Sharing out the kinetic energy in He₅H¹⁰⁺ as a pentagonal pyramid

Nuclei 1–5 (charge 2) are at height z = 0, 1.02 from the z axis, at azimuths 0°, 72°, …, 288°; nucleus 6 (charge 1) is at (0,0,1.2). They are held fixed. An electron in ℝ³, at distances r₁, …, r₆ from them, has H = −½Δ − 2/r₁ − … − 2/r₅ − 1/r₆ in atomic units. How well do fragments of fewer than 6 nuclei bound its ground energy E from below?

Bounds are rounded outwards (lower ones down, upper ones up). Gaps, and the percentages of them closed, come from the printed bounds.

The point group C₅v makes the sites within {1–5} equivalent. The distances are
site | to 1 | to 2 | to 3 | to 4 | to 5 | to 6
1 | 0 | 1.20 | 1.94 | 1.94 | 1.20 | 1.57
6 | 1.57 | 1.57 | 1.57 | 1.57 | 1.57 | 0

If H is an average of Hamiltonians with charges on fewer sites, E is at least the average of their ground energies, since H's ground state is a trial state for each of these fragments. If each fragment's weight is shared among its images under C₅v, it's enough to match the total charges 10 on {1–5} and 1 on {6}. Single atoms do best with charge 11 each and the weights 10/11 and 1/11, which gives E ≥ −60.5. For more sites, a search with linear programs picks weights, and charges in steps of 0.5. Pairs are certified in spheroidal coordinates, larger fragments by Birman–Schwinger.

With nearest-neighbour pairs:
−½Δ − 5.5/r₁ − 5.5/r₂ (sites 1.20 apart) ≥ −19.95, weight 9/11
−½Δ − 5.5/r₁ − 5.5/r₆ (sites 1.57 apart) ≥ −18.67, weight 2/11
The charges add up: (9/11)(11) + (2/11)(5.5) = 10 on {1–5}; (2/11)(5.5) = 1 on {6}. So E ≥ −(9/11)(19.95) − (2/11)(18.67) ≥ −19.72.

With all pairs:
−½Δ − 5.5/r₁ − 5.5/r₃ (sites 1.94 apart) ≥ −17.98, weight 9/11
−½Δ − 5.5/r₁ − 5.5/r₆ (sites 1.57 apart) ≥ −18.67, weight 2/11
The charges add up: (9/11)(11) + (2/11)(5.5) = 10 on {1–5}; (2/11)(5.5) = 1 on {6}. So E ≥ −(9/11)(17.98) − (2/11)(18.67) ≥ −18.11.

With triples:
−½Δ − 3.5/r₁ − 3.5/r₂ − 4/r₄ (sites 1.20, 1.94, 1.94 apart) ≥ −11.78, weight 4/7
−½Δ − 4/r₁ − 4/r₂ − 4/r₄ ≥ −13.94, weight 1/7
−½Δ − 3.5/r₁ − 3.5/r₃ − 3.5/r₆ (sites 1.94, 1.57, 1.57 apart) ≥ −10.82, weight 2/7
The charges add up: (4/7)(11) + (1/7)(12) + (2/7)(7) = 10 on {1–5}; (2/7)(3.5) = 1 on {6}. So E ≥ −(4/7)(11.78) − (1/7)(13.94) − (2/7)(10.82) ≥ −11.82.

With quadruples:
−½Δ − 3/r₁ − 2.5/r₂ − 2.5/r₃ − 3/r₄ (sites 1.20, 1.94, 1.94, 1.20, 1.94, 1.20 apart) ≥ −10.28, weight 13/21
−½Δ − 2.5/r₁ − 2.5/r₂ − 3/r₄ − 2.5/r₆ (sites 1.20, 1.94, 1.57, 1.94, 1.57, 1.57 apart) ≥ −9.31, weight 2/7
−½Δ − 3/r₁ − 3/r₂ − 3.5/r₄ − 3/r₆ ≥ −11.68, weight 2/21
The charges add up: (13/21)(11) + (2/7)(8) + (2/21)(9.5) = 10 on {1–5}; (2/7)(2.5) + (2/21)(3) = 1 on {6}. So E ≥ −(13/21)(10.28) − (2/7)(9.31) − (2/21)(11.68) ≥ −10.14.

All 6 nuclei together, with 17 Sturmian shells each, give −9.2160 ≤ E ≤ −9.2075 in 2.1 s. Gaps are measured from −9.2075.
fragments | site sets tried | lower | gap/(−E) | previous gap closed | added time
atoms | 2 | −60.5 | 557% | – | –
nearest-neighbour pairs | 2 | −19.72 | 114% | 80% | 0.1 s
all pairs | 3 | −18.11 | 97% | 15% | 80 ms
triples | 4 | −11.82 | 28% | 71% | 21 s
quadruples | 3 | −10.14 | 10% | 64% | 18 s

By weight, the chosen pairs are 1.87 apart, against 1.57 over all 15 pairs. Searching again without one pair and its equivalents takes −18.11 to −20.59 for {1,6} and −19.72 for {1,3}. The pair bound lets each fragment choose its own state, with these uncertified moments:
state | ⟨−½Δ⟩ | ⟨1/r⟩ at 1–5 | ⟨1/r⟩ at 6
{1,3}, charges 5.5, 5.5 | 15.1 | 3.00 | –
{1,6}, charges 5.5, 5.5 | 14.9 | 3.05 | 3.05
all 6 | 1.8 | 1.02 | 0.767
On average they pay 15.1 of kinetic energy for 33.2 of attraction, where the real state pays 1.8 for 11.0.

The nuclei repel by at least 33.33, so the −19.72 from nearest-neighbour pairs, unlike the atoms' bound, puts this geometry above −2, the energy of He⁺ and 5 distant bare nuclei.